Entropy of a five-state model with exclusions up to second neighbours on the square lattice

Each site of the infinite square lattice is in one of the states a, b, c, d, e. Horizontal, vertical and diagonal neighbours may not form the pairs be, ce or de, in either order. All allowed configurations have weight 1. Bound κ = lim Z^(1/N), where Z sums these weights on a rectangle of N sites with free boundaries. The entropy per site is ln κ.

Bounds are rounded outwards (lower ones down, upper ones up), and the gaps between them come from the printed numbers.

Let λₙ and μₙ be the growth factors of Z per row on an open strip and on a cylinder, with rows of n sites. Building Z column by column instead uses a matrix S that is symmetric, because the weights are mirror symmetric. Rayleigh's principle for S, with half of a strip as trial vector, gives κ^(n−m) ≥ λₙ/λₘ for odd m < n, and tr Sⁿ gives κⁿ ≤ μₙ for even n (Calkin–Wilf).

Each growth factor is the top eigenvalue of a transfer matrix T. Rows equivalent under spatial symmetry, exchanging c with d or exchanging b with c form one class, as do those joined by a slash, which continue alike. Entry (i, j) sums the weights of all rows of class j that can follow one of class i. Rows that are forbidden, or that nothing can follow, are left out.

Strip of 1, on a, b, e: T = [1 3 1; 1 3 0; 1 0 1] has the characteristic factor x³ − 5x² + 3x + 3, so λ₁ ≈ 4.0861.
Strip of 2, on aa, ab/bb/bc, ae/ee: T = [1 15 3; 1 15 0; 1 0 3] has the characteristic factor x³ − 19x² + 45x + 45, so λ₂ ≈ 16.015. Closing it changes nothing, so μ₂ = λ₂.
Strip of 3, on aaa, aab, aae, aba/abb/abc/bab/bac/bbb/bbc/bcb/bcd, aea/aee/eae/eee, bae: T = [1 6 2 57 5 6; 1 6 1 57 0 3; 1 3 2 0 5 3; 1 6 0 57 0 0; 1 0 2 0 5 0; 1 3 1 0 0 3] maps (102, 101, 7, 101, 2, 7) to (6531, 6493, 450, 6465, 126, 433), so 433/7 ≤ λ₃ ≤ 6493/101. Numerically, λ₃ ≈ 64.035.
Cylinder of 3, on aaa, aab/abb/abc/bbb/bbc/bcd, aae/aee/eee: T = [1 63 7; 1 63 0; 1 0 7] has the characteristic factor x³ − 71x² + 441x + 441, so μ₃ ≈ 64.002.
Strip of 4, on aaaa, aaab, aaae, aaba/aabb/aabc, aaea/aaee, abab/abac/abba/abbb/abbc/abca/abcb/abcc/abcd/baab/baac/babb/babc/bacb/bacc/bacd/bbbb/bbbc/bbcb/bbcc/bbcd/bcbc/bcbd/bccb/bccd/bcdb, abae/bbae/bcae, aeab/baee, aeae/aeea/aeee/eaae/eaee/eeee, baae: T = [1 6 2 24 4 225 24 12 9 6; 1 6 1 24 2 225 12 6 0 3; 1 3 2 12 4 0 12 6 9 3; 1 6 1 24 0 225 12 0 0 3; 1 3 2 0 4 0 0 6 9 3; 1 6 0 24 0 225 0 0 0 0; 1 3 1 12 0 0 12 0 0 3; 1 3 1 0 2 0 0 6 0 3; 1 0 2 0 4 0 0 0 9 0; 1 3 1 12 2 0 12 6 0 3], so λ₄ ≈ 256.14.
Cylinder of 4, on aaaa, aaab, aaae, aabb/aabc/abab/abac/abbb/abbc/abcb/abcd/bbbb/bbbc/bbcc/bbcd/bcbc/bcbd, aaee/aeae/aeee/eeee, abae: T = [1 12 4 243 11 12; 1 12 1 243 0 3; 1 3 4 0 11 3; 1 12 0 243 0 0; 1 0 4 0 11 0; 1 3 1 0 0 3], so μ₄ ≈ 256.00.

Each eigenvalue lies between a Rayleigh quotient and the largest ratio (Tv)ᵢ/vᵢ of a positive vector (Collatz–Wielandt), and what follows uses those enclosures unrounded, or the exact values. The table takes the best m, and gives the least gap so far in ln κ over the entropy, Δ ≈ 1.39 per site. The time at n = 5 includes finding μ₅.
n | m | κ ≥ | κ ≤ | gap/Δ | time
2 | 1 | 3.9192 | 4.0019 | 1.5% | <0.01 s
3 | 1 | 3.9587 | – | 0.78% | <0.01 s
4 | 3 | 3.999957 | 4.000017 | 0.0011% | 0.01 s
5 | 3 | 3.999985 | – | 0.00058% | 0.05 s
6 | 5 | 4.0000157487 | 4.0000158047 | 1.0×10⁻⁶% | 0.4 s
7 | 5 | 4.000015775 | – | 5.3×10⁻⁷% | 0.5 s

The trial vector may also weight the states a, b, c, d, e along each side of the strip: (1, 1, 1, 1, 0) lifts √(λ₃/λ₁) from 3.9587110 to 4.0000077, and (1, 2, 1, 0, 0) lifts √(λ₅/λ₃) from 3.9999859602 to 4.0000157981.

Altogether 4.0000157981 ≤ κ ≤ 4.0000158047, so 1.3862983106 ≤ ln κ ≤ 1.3862983123. With activities exp(∓0.0002) for state a, μ₆ gives κ ≤ 3.9998158056 and κ ≤ 4.0002158438. By convexity, with κ ≥ 4.0000157981, its share ρ of the sites obeys 0.249995 ≤ ρ ≤ 0.250050.